Order of two Bloch levels at M in a simple cubic lattice with space group Pm3̄n

A particle in the infinite continuum has H = −∇² + V, with

V = 0.6 C₁ + 0.8 C₂ + 0.6 C₃
C₁ = cos(x + y) + cos(x − y) + cyclic
C₂ = cos 2x + cos 2y + cos 2z
C₃ = cos 2x cos y − cos 2x cos z + cyclic

Lengths are in units of a/2π and energies of (2πħ/a)²/2m, for a cube of side a. Reciprocal vectors G = (h, j, l) have integer entries, and |G|² = h² + j² + l².

At Bloch vector k = (1/2, 1/2, 0), sector A is even under (x, y, z) → (−x, y, z) and (x, y, −z), and odd under (y + π, x + π, z + π). Sector B is odd under (−y + π, −x + π, z + π), (y + π, x + π, z + π) and (y + π, x + π, −z + π). Bound their lowest levels, E_A and E_B, and Δ = E_B − E_A. “+ cyclic” adds the two images, under x → y → z → x, of all the terms before it in its sum.

Bounds are rounded outwards (lower ones down, upper ones up). Percentages, and bounds on Δ for this V, come from the printed numbers.

Term by term V ≥ −(0.6×6 + 0.8×3 + 0.6×6) = −9.6, and subdividing the cell proves V ≥ v = −2.81.

Sector A has symmetrized waves of kinetic energy 0.5, 2.5, 3.5, …, of which 16 are needed.

function | kinetic energy t | mean square
f₁ = cos(x/2) sin(y/2) | 0.5 | 1/4
f₂ = cos(3x/2) sin(y/2) − cos(x/2) sin(3y/2) | 2.5 | 1/2
f₃ = cos(3x/2) sin(y/2) cos z + cos(x/2) sin(3y/2) cos z | 3.5 | 1/4
f₄ = cos(3x/2) sin(3y/2) | 4.5 | 1/4
f₅ = cos(x/2) sin(y/2) cos 2z | 4.5 | 1/8
f₆ = cos(5x/2) sin(y/2) + cos(x/2) sin(5y/2) | 6.5 | 1/2
f₇ = cos(3x/2) sin(y/2) cos 2z − cos(x/2) sin(3y/2) cos 2z | 6.5 | 1/4
f₈ = cos(5x/2) sin(y/2) cos z − cos(x/2) sin(5y/2) cos z | 7.5 | 1/4
f₉ = cos(5x/2) sin(3y/2) − cos(3x/2) sin(5y/2) | 8.5 | 1/2
f₁₀ = cos(3x/2) sin(3y/2) cos 2z | 8.5 | 1/8
f₁₁ = cos(5x/2) sin(y/2) cos 2z + cos(x/2) sin(5y/2) cos 2z | 10.5 | 1/4
f₁₂ = cos(3x/2) sin(y/2) cos 3z + cos(x/2) sin(3y/2) cos 3z | 11.5 | 1/4
f₁₃ = cos(5x/2) sin(3y/2) cos 2z − cos(3x/2) sin(5y/2) cos 2z | 12.5 | 1/4
f₁₄ = cos(5x/2) sin(y/2) cos 3z − cos(x/2) sin(5y/2) cos 3z | 15.5 | 1/4
f₁₅ = cos(x/2) sin(y/2) cos 4z | 16.5 | 1/8
f₁₆ = cos(3x/2) sin(y/2) cos 4z − cos(x/2) sin(3y/2) cos 4z | 18.5 | 1/4

C₁f₁ = −(1/2) f₁ − (1/2) f₂ + f₃ + (1/2) f₄
C₂f₁ = (1/2) f₂ + f₅ + (1/2) f₆
C₃f₁ = −(1/4) f₂ − (1/2) f₃ + (1/2) f₄ + f₅ − (1/4) f₆ + (1/2) f₇ − (1/2) f₈ + (1/4) f₉
Vf₁ = −0.3 f₁ − 0.05 f₂ + 0.3 f₃ + 0.6 f₄ + 1.4 f₅ + 0.25 f₆ + 0.3 f₇ − 0.3 f₈ + 0.15 f₉
C₁f₅ = (1/2) f₃ − (1/2) f₅ − (1/2) f₇ + (1/2) f₁₀ + (1/2) f₁₂
C₂f₅ = (1/2) f₁ + (1/2) f₇ + (1/2) f₁₁ + (1/2) f₁₅
C₃f₅ = (1/2) f₁ + (1/4) f₂ − (1/4) f₃ − (1/4) f₇ − (1/4) f₈ + (1/2) f₁₀ − (1/4) f₁₁ − (1/4) f₁₂ + (1/4) f₁₃ − (1/4) f₁₄ + (1/2) f₁₅ + (1/4) f₁₆
Vf₅ = 0.7 f₁ + 0.15 f₂ + 0.15 f₃ − 0.3 f₅ − 0.05 f₇ − 0.15 f₈ + 0.6 f₁₀ + 0.25 f₁₁ + 0.15 f₁₂ + 0.15 f₁₃ − 0.15 f₁₄ + 0.7 f₁₅ + 0.15 f₁₆

So f₁ has energy θ = 0.5 − 0.3 = 0.2, and squared couplings (after normalization) w₂ = 0.05²×2 = 0.005, w₃ = 0.3² = 0.09, w₄ = 0.6² = 0.36, w₅ = 1.4²/2 = 0.98, w₆ = 0.25²×2 = 0.125, w₇ = 0.3² = 0.09, w₈ = 0.3² = 0.09 and w₉ = 0.15²×2 = 0.045. Orthogonal to f₁ and f₅, H ≥ t + v ≥ 2.5 − 2.81 = −0.31. So E = −0.456 is a lower bound if the Schur complement of H − E on f₁ and f₅ is nonnegative. Each other function lowers that by at most the product of its couplings over t + v − E, which leaves 1/4 × [[a, b], [b, c]], with
a = 0.656 − 0.005/0.146 − 0.09/1.146 − 0.36/2.146 − 0.215/4.146 − 0.09/5.146 − 0.045/6.146 ≥ 0.2987
c = 2.328 − 0.045/0.146 − 0.0225/1.146 − 0.0025/4.146 − 0.0225/5.146 − 0.18/6.146 − 0.0625/8.146 − 0.0225/9.146 − 0.0225/10.146 − 0.0225/13.146 − 0.245/14.146 − 0.0225/16.146 ≥ 1.9331
|b| = |0.7 + 0.015/0.146 − 0.045/1.146 + 0.015/4.146 − 0.045/5.146| ≤ 0.7584
As a > 0 and ac ≥ b², E_A ≥ −0.456. From above, f₁ + u f₅ has energy (0.2 + 1.4 u + 2.1 u²)/(1 + 0.5 u²), and u = −0.33 gives E_A ≤ −0.031.

Sector B starts at t = 0.5, 1.5, 2.5, …, of which 20 are needed.

function | t | mean square
g₁ = cos(x/2 + y/2) | 0.5 | 1/2
g₂ = cos(x/2 − y/2) cos z | 1.5 | 1/4
g₃ = cos(3x/2 + y/2) − cos(x/2 + 3y/2) | 2.5 | 1
g₄ = cos(3x/2 − y/2) + cos(x/2 − 3y/2) | 2.5 | 1
g₅ = cos(3x/2 + y/2) cos z + cos(x/2 + 3y/2) cos z | 3.5 | 1/2
g₆ = cos(3x/2 − y/2) cos z − cos(x/2 − 3y/2) cos z | 3.5 | 1/2
g₇ = cos(3x/2 + 3y/2) | 4.5 | 1/2
g₈ = cos(x/2 + y/2) cos 2z | 4.5 | 1/4
g₉ = cos(3x/2 − 3y/2) cos z | 5.5 | 1/4
g₁₀ = cos(5x/2 + y/2) + cos(x/2 + 5y/2) | 6.5 | 1
g₁₁ = cos(5x/2 − y/2) − cos(x/2 − 5y/2) | 6.5 | 1
g₁₂ = cos(3x/2 + y/2) cos 2z − cos(x/2 + 3y/2) cos 2z | 6.5 | 1/2
g₁₃ = cos(3x/2 − y/2) cos 2z + cos(x/2 − 3y/2) cos 2z | 6.5 | 1/2
g₁₄ = cos(5x/2 + y/2) cos z − cos(x/2 + 5y/2) cos z | 7.5 | 1/2
g₁₅ = cos(5x/2 − y/2) cos z + cos(x/2 − 5y/2) cos z | 7.5 | 1/2
g₁₆ = cos(5x/2 + 3y/2) − cos(3x/2 + 5y/2) | 8.5 | 1
g₁₇ = cos(5x/2 − 3y/2) cos z − cos(3x/2 − 5y/2) cos z | 9.5 | 1/2
g₁₈ = cos(x/2 − y/2) cos 3z | 9.5 | 1/4
g₁₉ = cos(5x/2 − y/2) cos 2z − cos(x/2 − 5y/2) cos 2z | 10.5 | 1/2
g₂₀ = cos(3x/2 − y/2) cos 3z − cos(x/2 − 3y/2) cos 3z | 11.5 | 1/2

C₁g₁ = (1/2) g₁ + 2 g₂ + (1/2) g₄ + g₅ + (1/2) g₇
C₂g₁ = (1/2) g₄ + g₈ + (1/2) g₁₀
C₃g₁ = (1/4) g₃ − (1/2) g₆ + (1/4) g₁₁ + (1/2) g₁₂ − (1/2) g₁₄ + (1/4) g₁₆
Vg₁ = 0.3 g₁ + 1.2 g₂ + 0.15 g₃ + 0.7 g₄ + 0.6 g₅ − 0.3 g₆ + 0.3 g₇ + 0.8 g₈ + 0.4 g₁₀ + 0.15 g₁₁ + 0.3 g₁₂ − 0.3 g₁₄ + 0.15 g₁₆
C₁g₂ = g₁ + (1/2) g₂ + (1/2) g₄ + (1/2) g₅ + g₈ + (1/2) g₉ + (1/2) g₁₃
C₂g₂ = (1/2) g₂ + (1/2) g₅ + (1/2) g₁₅ + (1/2) g₁₈
C₃g₂ = −(1/4) g₃ + (1/2) g₆ − (1/4) g₁₁ − (1/4) g₁₂ + (1/4) g₁₄ + (1/4) g₁₇ − (1/4) g₁₉ + (1/4) g₂₀
Vg₂ = 0.6 g₁ + 0.7 g₂ − 0.15 g₃ + 0.3 g₄ + 0.7 g₅ + 0.3 g₆ + 0.6 g₈ + 0.3 g₉ − 0.15 g₁₁ − 0.15 g₁₂ + 0.3 g₁₃ + 0.15 g₁₄ + 0.4 g₁₅ + 0.15 g₁₇ + 0.4 g₁₈ − 0.15 g₁₉ + 0.15 g₂₀

Here θ = 0.5 + 0.3 = 0.8, and w₂ = 1.2²/2 = 0.72, w₃ = 0.15²×2 = 0.045, w₄ = 0.7²×2 = 0.98, w₅ = 0.6² = 0.36, w₆ = 0.3² = 0.09, w₇ = 0.3² = 0.09, w₈ = 0.8²/2 = 0.32, w₁₀ = 0.4²×2 = 0.32, w₁₁ = 0.15²×2 = 0.045, w₁₂ = 0.3² = 0.09, w₁₄ = 0.3² = 0.09 and w₁₆ = 0.15²×2 = 0.045. Keeping g₁ and g₂, with E = −1.08 below 2.5 − 2.81:
a = 1.88 − 1.025/0.77 − 0.45/1.77 − 0.41/2.77 − 0.455/4.77 − 0.09/5.77 − 0.045/6.77 ≥ 0.028
c = 1.64 − 0.225/0.77 − 0.58/1.77 − 0.18/2.77 − 0.045/3.77 − 0.1575/4.77 − 0.1825/5.77 − 0.1025/7.77 − 0.0225/8.77 − 0.0225/9.77 ≥ 0.86
|b| = |0.6 − 0.375/0.77 − 0.33/1.77 − 0.24/2.77 + 0.09/4.77 + 0.045/5.77| ≤ 0.134
As a > 0 and ac ≥ b², E_B ≥ −1.08. From above, g₁ + u g₂ has energy (0.8 + 1.2 u + 1.1 u²)/(1 + 0.5 u²), and u = −0.67 gives E_B ≤ 0.41.

So far −1.049 ≤ Δ ≤ 0.866, which leaves the order open. Now let P project on a sector's n functions of least kinetic energy, listed above or not. Ritz's upper bound ignores the rest. Schur's lower bound keeps the couplings to them, but lowers V to −2.81 among them. Aronszajn's lowers W = V + 2.81 ≥ 0 to WP(PWP)⁻¹PW, and also bounds the second level, which Temple's inequality needs.

sector | n | Ritz (upper) | Schur | Aronszajn | Temple | (upper − best lower)/splitting | time
A | 1 | 0.20 | −0.57 | −0.43 | no bound | 509% | 5 ms
A | 3 | 0.18 | −0.50 | −0.37 | −1.55 | 445% | 5 ms
A | 7 | −0.146 | −0.180 | −0.178 | −0.278 | 26% | 4 ms
A | 16 | −0.1669 | −0.1704 | −0.1703 | −0.1951 | 2.7% | 6 ms
A | 37 | −0.169800 | −0.169813 | −0.169813 | −0.169993 | 0.011% | 9 ms
A | 84 | −0.16981132 | −0.16981136 | −0.16981136 | −0.16981220 | 3.2×10⁻⁵% | 19 ms
B | 1 | 0.80 | −1.80 | −1.43 | no bound | 1802% | 4 ms
B | 4 | 0.18 | −0.32 | −0.24 | −6.59 | 339% | 4 ms
B | 9 | 0.08 | −0.12 | −0.10 | −0.67 | 145% | 3 ms
B | 21 | −0.0393 | −0.0478 | −0.0474 | −0.1091 | 6.5% | 6 ms
B | 52 | −0.04567 | −0.04614 | −0.04613 | −0.05249 | 0.37% | 11 ms
B | 119 | −0.04608591 | −0.04608676 | −0.04608675 | −0.04611002 | 0.00068% | 30 ms

Hence 0.12372457 ≤ Δ ≤ 0.12372545, and A is lower. Among all the levels at this k (uncertified), E_A is band 2 and E_B is shared by bands 3 and 4.

First-order perturbation theory gives Δ = 0.6. Second order gives 0.2 − 0.005/2 − 0.09/3 − 1.34/4 − 0.215/6 − 0.09/7 − 0.045/8 ≈ −0.2218 for A, which is provably too low, by about 42% of |Δ|. For B it gives 0.8 − 0.72/1 − 1.025/2 − 0.45/3 − 0.41/4 − 0.455/6 − 0.09/7 − 0.045/8 ≈ −0.7793, which is provably too low, by about 593% of |Δ|.

By Hellmann–Feynman, ⟨C⟩ is a level's slope in that term's amplitude. The means in the converged states are uncertified, and the last column is proved.

term | mean in f₁ | in state A | in g₁ | in state B | Δ without the term
C₁ | −1/2 | −0.74 | 1/2 | −0.64 | [0.00664, 0.00665]
C₂ | 0 | −0.29 | 0 | −0.40 | [0.204, 0.205]
C₃ | 0 | −0.53 | 0 | −0.54 | [0.136, 0.137]